Stability against breakup of charges (−1, −2, −3, +6) of masses (1.5, 1.5, 1.5, 1)

Four point charges move in continuous three-dimensional space, with H = Σ pᵢ²/2mᵢ + Σᵢ<ⱼ qᵢqⱼ/rᵢⱼ and ħ = 1. Particles 1 to 4 have charges −1, −2, −3, +6 and masses 1.5, 1.5, 1.5, 1. E is the bottom of the spectrum, at zero total momentum. Labels such as 14 name groups of particles. Is there a bound state, and by how much?

All bounds are rounded outwards (lower ones down, upper ones up). Percentages come from the printed numbers and, except the first trial function's, are rounded down.

By the HVZ theorem the continuum starts at the lowest breakup into two fragments. A trial energy proves binding only against lower bounds on those. A fragment with no attraction counts as 0, and a pair with attraction −g/r and ν = 1/mᵢ + 1/mⱼ has −g²/(2ν). Triples are bounded below by a verified local energy (Barta) or by their pairs. Upper bounds come from Gaussians or from their own breakups. Rounded outwards:
14: g = 6, ν = 5/3, energy −10.8
24: g = 12, ν = 5/3, energy −43.2
34: g = 18, ν = 5/3, energy −97.2
124: [−50.428, −50.346], at least 16% below its pair 24
134: [−101.600, −101.396], at least 4.3% below its pair 34
234: [−115.875, −115.561], at least 18% below its pair 34

The breakups are:
fragments | their charges | energy
234 + 1 | +1, −1 | [−115.875, −115.561]
134 + 2 | +2, −2 | [−101.600, −101.396]
12 + 34 | −3, +3 | −97.2
124 + 3 | +3, −3 | [−50.428, −50.346]
13 + 24 | −4, +4 | −43.2
14 + 23 | +5, −5 | −10.8
123 + 4 | −6, +6 | 0
The lowest is 234 + 1. If the lowest breakup has oppositely charged fragments, their 1/r tail binds them. Here every breakup is of that type. So the system is bound whatever a trial function gives.

A first trial function is exp(−Σ aᵢⱼrᵢⱼ²), with a₁₄ = 0.12, a₂₄ = 5.3, a₃₄ = 32 and the rest zero. Its kinetic energy is (3/2)Σaν ≈ (3/2)(0.12 × 5/3 + 5.3 × 5/3 + 32 × 5/3) ≈ 93.6. Each ⟨1/r⟩ is √(8/(πΩ)), where Ω is the pair's resistance in a network of conductances aᵢⱼ: Ω₁₂ = 8.522, Ω₁₃ = 8.365, Ω₁₄ = 8.333, Ω₂₃ = 0.2199, Ω₂₄ = 0.1887, Ω₃₄ = 0.03125. The potential energy is 2 × 0.5466 + 3 × 0.5517 − 6 × 0.5528 + 6 × 3.403 − 12 × 3.674 − 18 × 9.027 ≈ −186.7. The total, about −93.1, is 20% short of −115.875.

Sums of such Gaussians, with every aᵢⱼ locally optimized as a random search adds terms, under a growing cap on their widths, give in ball arithmetic the upper bounds U. Margins are relative, and rounded down.
Gaussians | U | margin below −115.875 | below −115.561 (no proof) | seconds
1 | −96.5 | −16.8% | −16.5% | 0.03
3 | −111.8 | −3.52% | −3.26% | 0.09
8 | −115.4 | −0.410% | −0.140% | 0.3
20 | −116.056 | 0.156% | 0.428% | 1
60 | −116.207 | 0.286% | 0.559% | 2.6
200 | −116.224 | 0.301% | 0.573% | 9.7

U first passes −115.875 with 20 Gaussians. The system is bound, by at least 0.349. A separate splitting of H into triples gives E ≥ −117.03, so the binding energy is at most 1.47.

In the last trial state (⟨1/r⟩ is rounded so as to raise the energy, and ⟨r⟩ is uncertified):
pairs | qᵢqⱼ | ⟨1/r⟩ | ⟨r⟩ | ⟨r⟩ of the pair alone
12 | +2 | 1.2650 | 1.17 | –
13 | +3 | 1.3391 | 1.16 | –
14 | −6 | 1.3678 | 1.15 | 0.417
23 | +6 | 4.7711 | 0.283 | –
24 | −12 | 5.8173 | 0.263 | 0.208
34 | −18 | 10.533 | 0.143 | 0.139